First hole band in a continuum model of WSe₂/WS₂ at 2°

Take a moiré period of 6.3 nm and a mass of 0.43 mₑ, rounded so that a wave p = (h, j), in reciprocal vectors 60° apart, costs 118|p|² = 118(h² + hj + j²) meV. Summing over g = (1, 0), (−1, 1), (0, −1), and with illustrative couplings, one valley's holes see −16 Σ cos(g·r + 95°). K is (1/3, 1/3). With bands E₁(k) ≤ E₂(k) ≤ …, bound the first one's width W and the gap Δ = min E₂ − max E₁.

Bounds not marked as approximate are rounded outwards (lower ones down, upper ones up), scaled squared distances up and margins down. Percentages and bounds on W and Δ come from the printed numbers.

The potential is at least −43.6, so H ≥ 118|p|² − 43.6. Using that on the waves beyond a cutoff, in the Schur complement, gives a lower matrix to set against Ritz's. At Γ and ±K, combine each wave with its turns by 120°, which takes (1, 0) to (−1, 1), and by 240°, weighted by 1, ωᵐ and ω²ᵐ, with ω = exp(2πi/3). H conserves this rotation index m, and the waves with |p|² ≤ 1/3 give these small matrices:

k | m | diagonal entry | lowest level ≤ | with more waves
Γ | 0 | 0 | 0 | [−3.4, −3.3]
Γ | 1 | – | – | [109.2, 109.3]
Γ | 2 | – | – | [109.2, 109.3]
K | 0 | 118/3 − 16 cos 95° ≈ 40.73 | 40.8 | [40.1, 40.2]
K | 1 | 118/3 − 16 cos 215° ≈ 52.44 | 52.5 | [50.2, 50.3]
K | 2 | 118/3 − 16 cos 335° ≈ 24.83 | 24.9 | [22.6, 22.7]

Time reversal gives −K the levels of K, with m = 1 and 2 exchanged. In the whole zone |k| ≤ 1/√3, and one lower matrix serves for all levels below 105 if the omitted waves lie higher:

waves | omitted waves at least | upper − lower for E₁ and E₂ at the corners
13 | 118(√4 − 1/√3)² − 43.6 ≈ 195 | up to about 0.82
19 | 118(√7 − 1/√3)² − 43.6 ≈ 461 | up to about 0.0032

The symmetry k → −k, the rotations and a mirror with complex conjugation leave 1/12 of the zone, a triangle with corners Γ = (0, 0), M = (1/2, 0) and K = (1/3, 1/3). Cut it into cells, and let μ ≤ E₁ be the lower matrix's least eigenvalue. For any point c, μ − 118|k − c|² is concave in k, so its least value at the corners bounds the whole cell. With rounded entries, four triangles give E₁ ≥ −3.5:

corners | μ there | c | 118 × squared distance to c | least difference
Γ, (1/4, 0), (1/12, 1/12) | −3.4, 3.4, −1.1 | (0.01, 0) | 0.1, 6.8, 2.2 | −3.5
(1/12, 1/12), (1/4, 0), (1/6, 1/6) | −1.1, 3.4, 5.7 | (1/12, 1/12) | 0, 2.5, 2.5 | −1.1
(1/6, 1/6), M, K | 5.7, 17.8, 22.6 | (1/6, 1/6) | 0, 9.9, 9.9 | 5.7
(1/4, 0), M, (1/6, 1/6) | 3.4, 17.8, 5.7 | (0.25, 0.01) | 0.1, 7.1, 2.2 | 3.3

From above, freeze each cell's lowest state at its centre. Its energy is convex in k, so the corners prove E₁ ≤ 27.9:

corners | frozen state's energy there
Γ, M, (1/6, 1/6) | −2.5, 24.3, 5.9
(1/6, 1/6), (1/3, 1/12), (1/4, 1/4) | 6.1, 12.2, 16.4
(1/4, 1/4), (1/3, 1/12), K | 16.3, 13.3, 27.9
(1/3, 1/12), M, K | 14.5, 19.4, 27.2

E₂ is bounded from below like E₁, after adding to the lower matrix a large multiple of the projector on the centre's lowest state, which has rank one. Conversely, E₁ ≤ −3.355 at Γ, E₁ ≥ 22.673 at K and E₂ ≤ 35.111 at M, so Δ ≤ 12.438 and W ≥ 26.028. The slack is the distance to that, as a share of it. Now bisect the worst cell repeatedly, each half keeping its parent's bound if that is better. Here the corner values and distances aren't rounded.

triangles, at most | min E₁ ≥ | max E₁ ≤ | min E₂ ≥ | W ≤ | slack | time
4 | −3.4 | 27.9 | 30.9 | 31.3 | 20% | 57 ms
16 | −3.37 | 23.07 | 34.96 | 26.44 | 1.6% | 0.2 s
64 | −3.366 | 22.676 | 35.108 | 26.042 | 0.054% | 0.7 s

So 26.028 ≤ W ≤ 26.042 and 12.432 ≤ Δ ≤ 12.438 meV. The band is isolated, with Δ/W ≥ 0.47, and has m = 0, 2 and 1 at Γ, K and −K.

As the amplitude varies from its 16 meV, these are the lowest state's m and the least margin by which it lies below the next:

amplitude | Γ | K | −K
2 | 0, by 116 | 2, by 2.0 | 1, by 2.0
6 | 0, by 112 | 2, by 6.1 | 1, by 6.1
20 | 0, by 105 | 2, by 22 | 1, by 22
60 | 0, by 122 | 2, by 74 | 1, by 74